Seven strictly correlated electrons in a power-law dot with a Gaussian core

In the continuous plane, seven electrons have a density ρ that is the sum of a part ∝ exp(−r²), holding 2, and a part ∝ (1 + r²/100)⁻⁴, holding 5. Pairs at distance d repel with w = 1/d. V is the least mean repulsion of any plan, a joint distribution of the 7 positions with density ρ.

Bounds on V and on integrals are rounded outwards (lower ones down, upper ones up), and percentages come from the printed numbers unless stated otherwise. The tangent's constant term is rounded down.

For a closed-form bound, project each position stereographically to a unit vector X in three dimensions, with r = 2.1 on the equator. Then 1/d = cc′/|X − X′| for c² = 4.2/(4.41 + r²). By its tangent in |X − X′|² near 1.55², 1/|X − X′| is at least 0.6991 + 0.2685 X·X′. The pair sums are squares of Σc and ΣcX less self-terms, and a mean square is at least the squared mean. With ∫ρc ≥ 3.857, ∫ρc² ≤ 2.665 and |∫ρcX| ≥ 0.51, this gives V ≥ ½[0.6991(3.857² − 2.665) + 0.2685(0.51² − 2.665)] ≥ 3.94.

Upper bounds. The mean number N(r) within r is 1, 2, … at r = 0.779, 1.40, 2.78, 4.31, 5.98, 8.43. Cut ρ into 1400 thin annuli of equal weight, deal them into 200 equally likely configurations, optimize each one's angles and rotate it at random. Placing electrons at N(r) = t, 1 + t, 2 + t, … for 0 < t < 1 gives V ≤ 4.2467, the zigzag t, 2 − t, 2 + t, 4 − t, 4 + t, … gives 4.1740, and annealing the deal gives 4.1650 (4 s).

Lower bounds. Suppose w ≥ g = u(r) + u(r′) + Σ_{l≤L} K_l(r, r′) cos lθ at all radii and mutual angles θ, where each kernel K_l is positive semidefinite. Summed over all pairs and self-pairs, its term is a sum of squared multipole moments, which average at least those of ρ (zero for l > 0). So V ≥ 6∫ρu + ½∬ρρK₀ − ½Σ∫ρK_l(r, r). A semidefinite program finds g in 18 radial splines, and interval arithmetic checks it everywhere, lowering it slightly where needed. Gaps to the best plan are relative to its repulsion:
L | unknowns | V ≥ | gap | time | g at r = r′ = 3.6
0 | 171 | 3.5965 | 14% | 5 s | 0.139
1 | 342 | 4.1070 | 1.4% | 7 s | 0.190 + 0.059 cos θ
2 | 513 | 4.1575 | 0.18% | 10 s | 0.213 + 0.092 cos θ + 0.017 cos 2θ
3 | 684 | 4.1585 | 0.16% | 14 s | 0.215 + 0.095 cos θ + 0.020 cos 2θ + 0.001 cos 3θ
4 | 855 | 4.1588 | 0.15% | 17 s | 0.215 + 0.095 cos θ + 0.020 cos 2θ + 0.001 cos 3θ
Terms of g under 0.0005 in size are left out.

So 4.1588 ≤ V ≤ 4.1650. What follows is uncertified. In the best plan, multipole fluctuations account for 19% of the unrounded gap (l = 0), 8% (l = 1), 9% (l = 2), 4% (l = 3) and 5% (l = 4). The rest is any other l, w − g on the plan's pairs, and discretization.

The bound's derivative approximates the Kantorovich potential v = δV/δρ; a trap −v would balance the repulsion. The last three columns are averages over the best plan, for an electron at r and for the count within r:
r | N(r) | ρ | v − v(14) | r² × outward force | distance to nearest neighbour | count's variance
0.31 | 0.20 | 0.63 | 2.13 | 0.03 | 1.6 | 0.16
0.57 | 0.60 | 0.51 | 2.02 | 0.16 | 1.5 | 0.24
0.91 | 1.25 | 0.32 | 1.83 | 0.46 | 1.5 | 0.20
1.3 | 1.88 | 0.16 | 1.62 | 0.92 | 1.7 | 0.32
2 | 2.52 | 0.052 | 1.29 | 1.60 | 2.1 | 0.25
3.1 | 3.20 | 0.033 | 0.939 | 2.41 | 3.0 | 0.16
4 | 3.80 | 0.026 | 0.744 | 3.04 | 3.7 | 0.21
5 | 4.44 | 0.020 | 0.581 | 3.58 | 4.6 | 0.41
6.2 | 5.12 | 0.013 | 0.433 | 4.07 | 5.4 | 0.52
7.7 | 5.76 | 0.0074 | 0.298 | 4.49 | 6.8 | 0.19
10 | 6.38 | 0.0030 | 0.154 | 5.05 | 8.7 | 0.23
14 | 6.81 | 0.00062 | 0 | 5.69 | 12 | 0.16

How closely the rounded series for g follow w at r = r′ = 3.6 (rounded and not yet lowered, they can slightly exceed it):
θ | w | L = 1 | L = 2 | L = 4
15° | 1.064 | 0.247 | 0.317 | 0.325
30° | 0.537 | 0.241 | 0.301 | 0.307
45° | 0.363 | 0.232 | 0.278 | 0.281
60° | 0.278 | 0.220 | 0.251 | 0.252
75° | 0.228 | 0.205 | 0.222 | 0.222
90° | 0.196 | 0.190 | 0.196 | 0.195
105° | 0.175 | 0.175 | 0.174 | 0.174
120° | 0.160 | 0.161 | 0.159 | 0.159
150° | 0.144 | 0.139 | 0.142 | 0.143
180° | 0.139 | 0.131 | 0.138 | 0.139

Each program's dual is a relaxed pair distribution. In any plan 7 + 2⟨Σ_{i<j} cos lθ⟩ is a mean square, but these distributions need to keep it nonnegative only for l ≤ L:
l | L = 1 | L = 2 | L = 4 | plan
1 | 0.1 | 0.3 | 0.3 | 0.4
2 | −23 | 2.0 | 1.6 | 0.9
3 | 19 | −7 | 2.9 | 3
4 | 26 | 22 | 23 | 24
5 | −6 | −5 | 0.8 | 2.1
6 | 1.7 | 16 | 17 | 9

Some of the plan's configurations, as radii and angles from the outermost, with their repulsion before rounding:
9.0 at 0°, 7.9 at 145°, 6.8 at 248°, 2.9 at 71°, 1.8 at 311°, 1.5 at 191°, 0.22 at 53°: repulsion 4.13
11 at 0°, 7.8 at 107°, 4.3 at 201°, 3.7 at 287°, 2.0 at 28°, 1.2 at 133°, 0.39 at 284°: repulsion 4.18
13 at 0°, 6.6 at 107°, 4.3 at 283°, 3.7 at 195°, 2.4 at 19°, 0.94 at 118°, 0.51 at 283°: repulsion 4.15
19 at 0°, 5.8 at 104°, 4.7 at 279°, 3.2 at 191°, 2.8 at 13°, 0.79 at 104°, 0.62 at 280°: repulsion 4.01
13 at 0°, 5.6 at 93°, 5.5 at 268°, 3.5 at 181°, 2.4 at 1°, 0.73 at 98°, 0.71 at 263°: repulsion 4.14